Dicke model of 4 qubits

N = 4 qubits with Pauli matrices X, Y, Z couple to an untruncated mode through q = a + a† and y = ΣXᵢ/√N. In units of a's quantum,
H = a†a + 0.25ΣZᵢ + 0.4qy.
Enclose the ground energy E over all spin sectors, and ⟨q²⟩.

Bounds are rounded outwards (lower ones down, upper ones up), and product states' energies are rounded up. Gaps come from the printed numbers.

With |A|² = A†A, a†a = |a − a†|²/4 + q²/4 − 1/2, so the commuting coordinates x = (q, y) have the potential xᵀKx/4, with K = [1, 0.8; 0.8, 0]. The qubits' splitting is Δ = 0.5. If their total spin were an oscillator (Holstein–Primakoff), the squared frequencies would be the eigenvalues of diag(1, 0.5)(K + diag(0, 0.5)), so z² − 1.25z − 0.07 = 0 and z ≈ −0.0537, 1.30. A negative root means that ⟨X⟩ = 0 is unstable at large N, so there is no estimate. A product state with ⟨X⟩ = 0.624, and each mode in its best Gaussian state, gives E ≤ −1.030. Ritz's method on 405 permutation-symmetric states about ⟨X⟩ = 0 gives E ≤ −1.158, a gain of C ≈ 0.128.

From below, subtract |A|²/4 for one operator A on each mode and each qubit, as if the ground state were a Gaussian in x.
For a: A = (a − a†) + 0.93q + 0.65y. Its commutator leaves (0.93 − 1)/2 = −0.035.
For a qubit: A = −icY + 0.85(X − y/√4) + (0.36q + 0.53y)/√4. Its own X has the weight 0.85 + (0.53 − 0.85)/4 = 0.77, so c = 0.5/0.77 ≈ 0.64935 makes the commutator supply 0.25Z. In the sum over the group, Σ(X − y/√N)² = N − y² and its cross terms cancel, so the group costs 4(c² + 0.85²)/4 ≤ 1.145.
Let W's rows be the linear forms in x that end each A. What is left of K is
K + diag(0, 0.85²) − WᵀW = [0.0055, 0.0047; 0.0047, 0.0191].
That is positive semidefinite, with the nonzero pivots 0.0055, 0.015, so E ≥ −0.035 − 1.145 = −1.18.

With more digits, and with parts of W left out:
restriction | lower bound | gap/C | time
no x in the mode's A (adiabatic) | −1.531 | 2.9 | 10 ms
W diagonal | −1.573 | 3.2 | 10 ms
no q in the qubits' A | −1.216 | 0.45 | 10 ms
no y in the mode's A | −1.389 | 1.8 | 10 ms
no restriction | −1.170 | 0.094 | 10 ms

Re-optimized squares give H + 0.05q² ≥ −1.083 and H − 0.05q² ≥ −1.299. Subtracting E ≤ −1.158 and dividing shows 1.5 ≤ ⟨q²⟩ ≤ 2.82 in the ground state, where a's vacuum has 1.

With one thing changed, and C taken afresh in each row:
change | product state's ⟨X⟩ | its energy | oscillator estimate | E | gap/C
mode–qubit couplings × 0.25 | 0 | −1.0000000 | −1.0068368 | [−1.0068017, −1.0067958] | 8.7e-4
× 0.5 | 0 | −1.00000 | −1.02982 | [−1.02905, −1.02890] | 0.0052
× 0.75 | 0 | −1.0000 | −1.0831 | [−1.0746, −1.0730] | 0.022
× 1.5 | 0.938 | −1.613 | unstable | [−1.714, −1.648] | 1.9
× 2 | 0.981 | −2.6576 | unstable | [−2.7218, −2.6663] | 6.4
each N × 4 | 0.624 | −4.122 | unstable | [−4.278, −4.238] | 0.34
each N × 20 | 0.624 | −20.612 | unstable | [−20.771, −20.692] | 0.99